Barta and Temple with polynomials for a Coulomb potential in a disc

(a) A particle in the unit disc, with ψ = 0 on the boundary, has H = −∇² + V with V = 2/r (ħ²/2m = 1). E₀ is its lowest energy with angular momentum ℓ = 1. Enclose E₀.
(b) As in (a), with V = 3/r.
(c) As in (a), with V = 6/r.

Bounds are rounded outwards (lower ones down, upper ones up), the second level without V is rounded down, and energy variances are rounded up. Gaps and percentages come from the rounded numbers as printed.

(a) Writing ψ = re^(iθ)f(r) makes f a radial function in 4 dimensions, with ∇²f = f″ + 3f′/r and weight r³.

If f > 0 inside, Barta's inequality gives E₀ ≥ inf U, where U = Hf/f.

For f = (1 − r)(1 − r/2) = 1 − 3r/2 + r²/2, Hf = 13/(2r) − 7 + r, and
  r(2 − r)(1 − r)(U − 15) = 13 − 44r + 47r² − 15r³ = (r − 2/3)²(23 − 15r) + 4(r − 5/6)² ≥ 0
so E₀ ≥ 15.

For f = (1 − r)(1 + 3r/2 − 3r²/2) = 1 + r/2 − 3r² + 3r³/2, Hf = 1/(2r) + 25 − 57r/2 + 3r², and
  r(2 + 3r − 3r²)(U − 18) = 1 + 15r − 60r² + 54r³ = 54r(r − 7/12)² + 3(r − 9/16)² + 13/256 ≥ 0
so E₀ ≥ 18.

Without V the second level of this sector is j² > 49, with j the second zero of the Bessel function of order 1. As
  r(V − 2) = 2 − 2r = 2(1 − r) ≥ 0
H's second level is E₁ ≥ 49 + 2 = 51 = ρ. If E₁ ≥ ρ, then (H − E₀)(H − ρ) ≥ 0, so a state of mean energy η < ρ and variance σ² gives Temple's bounds η − σ²/(ρ − η) ≤ E₀ ≤ η.

For f = 1 + 3r/4 − 7r²/2 + 7r³/4, (H − 19)f = −1/(4r) + 21/2 − 95r/2 + 70r² − 133r³/4. Averaging over the normalized measure, ⟨rⁿ⟩ = 4/(n + 4). Then
  ‖f‖² = ⟨1 + 3r/2 − 103r²/16 − 7r³/4 + 119r⁴/8 − 49r⁵/4 + 49r⁶/16⟩ = 1 + 6/5 − 103/24 − 1 + 119/16 − 49/9 + 49/40 = 91/720
  (f, (H − 19)f) = ⟨−1/(4r) + 165/16 − 155r/4 − 45r²/16 + 1631r³/8 − 5649r⁴/16 + 1911r⁵/8 − 931r⁶/16⟩ = −1/3 + 165/16 − 31 − 15/8 + 233/2 − 5649/32 + 637/6 − 931/40 = −17/480
  ‖(H − 19)f‖² = ⟨1/(16r²) − 21/(4r) + 134 − 2065r/2 + 29943r²/8 − 29393r³/4 + 32235r⁴/4 − 4655r⁵ + 17689r⁶/16⟩ = 1/8 − 7 + 134 − 826 + 9981/4 − 4199 + 32235/8 − 18620/9 + 17689/40 = 31/360
so η = 19 + (−17/480)/(91/720) = 3407/182 and σ² = (31/360)/(91/720) − (51/182)² < 0.603. Thus E₀ ≥ 3407/182 − 0.603/(51 − 3407/182) > 18.7011.

So 18.7011 ≤ E₀ ≤ 18.7198, a gap of 0.13% of the kinetic energy (14.8). Numerically (uncertified) E₀ ≈ 18.71251. On the same scale the lower bounds 15.0000, 18.0000 and 18.7011 miss it by 25%, 4.8% and 0.077%, and the upper by 0.049%.

(b) For f = (1 − r)(1 + r/2) = 1 − r/2 − r²/2, Hf = 9/(2r) + 5/2 − 3r/2, and
  r(1 − r)(2 + r)(U − 17) = 9 − 29r + 14r² + 17r³ = 17r(r − 1/2)² + 31(r − 133/248)² + 167/1984 ≥ 0
so E₀ ≥ 17.

For f = (1 − r)(1 + 2r − 9r²/5) = 1 + r − 19r²/5 + 9r³/5, Hf = 167/5 − 192r/5 + 27r²/5, and
  (1 − r)(5 + 10r − 9r²)(U − 79/4) = 273/4 − 1163r/4 + 1609r²/4 − 711r³/4 = (r − 3/5)²(3779/20 − 711r/4) + (57/250 − r/50) ≥ 0
so E₀ ≥ 79/4 = 19.75.

As
  r(V − 3) = 3 − 3r = 3(1 − r) ≥ 0
H's second level is E₁ ≥ 49 + 3 = 52 = ρ.

For f = 1 + 5r/3 − 5r² + 7r³/3, (H − 21)f = −2/r + 24 − 85r + 112r² − 49r³. Averaging over the normalized measure, ⟨rⁿ⟩ = 4/(n + 4). Then
  ‖f‖² = ⟨1 + 10r/3 − 65r²/9 − 12r³ + 295r⁴/9 − 70r⁵/3 + 49r⁶/9⟩ = 1 + 8/3 − 130/27 − 48/7 + 295/18 − 280/27 + 98/45 = 361/1890
  (f, (H − 21)f) = ⟨−2/r + 62/3 − 35r − 463r²/3 + 1856r³/3 − 840r⁴ + 1519r⁵/3 − 343r⁶/3⟩ = −8/3 + 62/3 − 28 − 926/9 + 7424/21 − 420 + 6076/27 − 686/15 = −58/945
  ‖(H − 21)f‖² = ⟨4/r² − 96/r + 916 − 4528r + 12797r² − 21392r³ + 20874r⁴ − 10976r⁵ + 2401r⁶⟩ = 8 − 128 + 916 − 18112/5 + 25594/3 − 12224 + 10437 − 43904/9 + 4802/5 = 1/9
so η = 21 + (−58/945)/(361/1890) = 7465/361 and σ² = (1/9)/(361/1890) − (116/361)² < 0.479. Thus E₀ ≥ 7465/361 − 0.479/(52 − 7465/361) > 20.6633.

So 20.6633 ≤ E₀ ≤ 20.6787, a gap of 0.10% of the kinetic energy (14.8). Numerically (uncertified) E₀ ≈ 20.67489. On the same scale the lower bounds 17.0000, 19.7500 and 20.6633 miss it by 25%, 6.2% and 0.078%, and the upper by 0.026%.

(c) For f = (1 − r)(1 + r) = 1 − r², Hf = 6/r + 8 − 6r, and
  r(1 − r)(1 + r)(U − 22) = 6 − 14r − 6r² + 22r³ = 22r(r − 1/2)² + 16(r − 39/64)² + 15/256 ≥ 0
so E₀ ≥ 22.

For f = (1 − r)(1 + 3r − 5r²/2) = 1 + 2r − 11r²/2 + 5r³/2, Hf = 56 − 141r/2 + 15r², and
  (1 − r)(2 + 6r − 5r²)(U − 99/4) = 125/2 − 240r + 1209r²/4 − 495r³/4 = (r − 2/3)²(525/4 − 495r/4) + 6(r − 5/6)² ≥ 0
so E₀ ≥ 99/4 = 24.75.

As
  r(V − 6) = 6 − 6r = 6(1 − r) ≥ 0
H's second level is E₁ ≥ 49 + 6 = 55 = ρ.

For f = 1 − r, (H − 27)f = 9/r − 33 + 27r. Averaging over the normalized measure, ⟨rⁿ⟩ = 4/(n + 4). Then
  ‖f‖² = ⟨1 − 2r + r²⟩ = 1 − 8/5 + 2/3 = 1/15
  (f, (H − 27)f) = ⟨9/r − 42 + 60r − 27r²⟩ = 12 − 42 + 48 − 18 = 0
  ‖(H − 27)f‖² = ⟨81/r² − 594/r + 1575 − 1782r + 729r²⟩ = 162 − 792 + 1575 − 7128/5 + 486 = 27/5
so η = 27 and σ² = (27/5)/(1/15) = 81. Thus E₀ ≥ 27 − 81/(55 − 27) = 675/28 > 24.10.

So 24.75 ≤ E₀ ≤ 27.00, a gap of 15% of the kinetic energy (15.2). Numerically (uncertified) E₀ ≈ 26.385. On the same scale the lower bounds 22.00, 24.75 and 24.10 miss it by 29%, 11% and 15%, and the upper by 4.0%.